Solvable potentials from below for a Coulomb-plus-cubic potential on the half-line

(a) A particle on the half-line x > 0, with ψ(0) = 0, has H = −d²/dx² + V with V = x³/2 − 4/x (ħ²/2m = 1). E₀ < E₁ < … are its levels. Bound the first levels from below, each by its own solvable potential, and enclose the spacing E₁ − E₀.
(b) As in (a), with V = x³ − 4/x.

Bounds are rounded outwards (lower ones down, upper ones up). Percentages and bounds on E₁ − E₀ come from the rounded numbers as printed.

(a) Writing ψ = xf(x) makes f a radial function in 3 dimensions, with ∇²f = f″ + 2f′/x and weight x².

By the min–max principle, V ≥ V₀ + C everywhere puts each level at least C above the matching level of V₀. The best V₀ can differ for each n.

Level n = 0. The Coulomb potential V₀ = −21/(5x) has levels eₙ = −441/(100(n + 1)²). Since
  x(V − V₀ − 7/16) = x⁴/2 − 7x/16 + 1/5 = (1/2)(x² − 3/8)² + (3/8)(x − 7/12)² + 1/480 ≥ 0
min–max gives E₀ ≥ −441/100 + 7/16 = −1589/400.

Level n = 1. The Coulomb potential V₀ = −6/x has levels eₙ = −9/(n + 1)². Since
  x(V − V₀ − 12/5) = x⁴/2 − 12x/5 + 2 = (x − 1)²(x²/2 + x + 11/10) + (2/5)(x − 3/2)² ≥ 0
min–max gives E₁ ≥ −9/4 + 12/5 = 3/20.

Level n = 2. The Coulomb potential V₀ = −12/x has levels eₙ = −36/(n + 1)². Since
  x(V − V₀ − 27/4) = x⁴/2 − 27x/4 + 8 = (x − 3/2)²(x²/2 + 3x/2 + 27/8) + 13/32 ≥ 0
min–max gives E₂ ≥ −4 + 27/4 = 11/4.

Upper bounds. The eigenvalues of H on any two-dimensional subspace, its Ritz values, lie above E₀ and E₁ in turn. Take φ = √x·e^(−5x/2) and the orthogonal χ = (x − 4/5)φ. Matrix elements are taken as (g, Hh) = ∫(g′h′ + Vgh). Averaging over the normalized φ², ⟨xⁿ⁺¹⟩/⟨xⁿ⟩ = (n + 4)/5, so ⟨1/x²⟩ = 25/6, ⟨1/x⟩ = 5/3, ⟨x⟩ = 4/5, ⟨x²⟩ = 4/5, ⟨x³⟩ = 24/25, ⟨x⁴⟩ = 168/125 and ⟨x⁵⟩ = 1344/625. Then
  (φ, Hφ) = ⟨x³/2 + 25/4 − 13/(2x) + 1/(4x²)⟩ = 12/25 + 25/4 − 65/6 + 25/24 = −1837/600
  (φ, Hχ) = ⟨x⁴/2 − 2x³/5 + 25x/4 − 14 + 119/(20x) − 1/(5x²)⟩ = 84/125 − 48/125 + 5 − 14 + 119/12 − 5/6 = 557/1500
  (χ, Hχ) = ⟨x⁵/2 − 4x⁴/5 + 8x³/25 + 25x²/4 − 43x/2 + 413/20 − 134/(25x) + 4/(25x²)⟩ = 672/625 − 672/625 + 192/625 + 5 − 86/5 + 413/20 − 134/15 + 2/3 = 3679/7500
  ‖χ‖² = ⟨x² − 8x/5 + 16/25⟩ = 4/5 − 32/25 + 16/25 = 4/25
The Ritz values solve (E + 1837/600)(E − 3679/1200) = 310249/360000, so E₀ ≤ 1/480 − √((2451/800)² + 310249/360000) < −3.19 and E₁ ≤ 1/480 + √((2451/800)² + 310249/360000) < 3.21.

So −3.98 ≤ E₀ ≤ −3.19 and 0.15 ≤ E₁ ≤ 3.21, which gives 3.34 ≤ E₁ − E₀ ≤ 7.19. Numerically (not certified) the levels are −3.654, 2.581 and 8.223, so the lower bounds −3.98, 0.15 and 2.75 miss by 5.2%, 39% and 88% of the first spacing.

(b) Level n = 0. The Coulomb potential V₀ = −13/(3x) has levels eₙ = −169/(36(n + 1)²). Since
  x(V − V₀ − 3/4) = x⁴ − 3x/4 + 1/3 = x(x − 1/2)²(x + 1) + (3/4)(x − 2/3)² ≥ 0
min–max gives E₀ ≥ −169/36 + 3/4 = −71/18.

Level n = 1. The Coulomb potential V₀ = −8/x has levels eₙ = −16/(n + 1)². Since
  x(V − V₀ − 39/8) = x⁴ − 39x/8 + 4 = x(x − 1)²(x + 2) + 3(x − 55/48)² + 47/768 ≥ 0
min–max gives E₁ ≥ −4 + 39/8 = 7/8.

Level n = 2. The Coulomb potential V₀ = −14/x has levels eₙ = −49/(n + 1)². Since
  x(V − V₀ − 256/27) = x⁴ − 256x/27 + 10 = (x − 4/3)²(x² + 8x/3 + 16/3) + 14/27 ≥ 0
min–max gives E₂ ≥ −49/9 + 256/27 = 109/27.

Upper bounds. Take φ = x e^(−3x) and the orthogonal χ = (x − 5/6)φ. Averaging over the normalized φ², ⟨xⁿ⁺¹⟩/⟨xⁿ⟩ = (n + 5)/6, so ⟨1/x²⟩ = 3, ⟨1/x⟩ = 3/2, ⟨x⟩ = 5/6, ⟨x²⟩ = 5/6, ⟨x³⟩ = 35/36, ⟨x⁴⟩ = 35/27 and ⟨x⁵⟩ = 35/18. Then
  (φ, Hφ) = ⟨x³ + 9 − 10/x + 1/x²⟩ = 35/36 + 9 − 15 + 3 = −73/36
  (φ, Hχ) = ⟨x⁴ − 5x³/6 + 9x − 41/2 + 31/(3x) − 5/(6x²)⟩ = 35/27 − 175/216 + 15/2 − 41/2 + 31/2 − 5/2 = 35/72
  (χ, Hχ) = ⟨x⁵ − 5x⁴/3 + 25x³/36 + 9x² − 31x + 383/12 − 185/(18x) + 25/(36x²)⟩ = 35/18 − 175/81 + 875/1296 + 15/2 − 155/6 + 383/12 − 185/12 + 25/12 = 919/1296
  ‖χ‖² = ⟨x² − 5x/3 + 25/36⟩ = 5/6 − 25/18 + 25/36 = 5/36
The Ritz values solve (E + 73/36)(E − 919/180) = 245/144, so E₀ ≤ 277/180 − √((107/30)² + 245/144) < −2.2 and E₁ ≤ 277/180 + √((107/30)² + 245/144) < 5.4.

So −4.0 ≤ E₀ ≤ −2.2 and 0.8 ≤ E₁ ≤ 5.4, which gives 3.0 ≤ E₁ − E₀ ≤ 9.4. Numerically (not certified) the levels are −3.40, 4.24 and 11.58, so the lower bounds −4.0, 0.8 and 4.0 miss by 7.9%, 45% and 99% of the first spacing.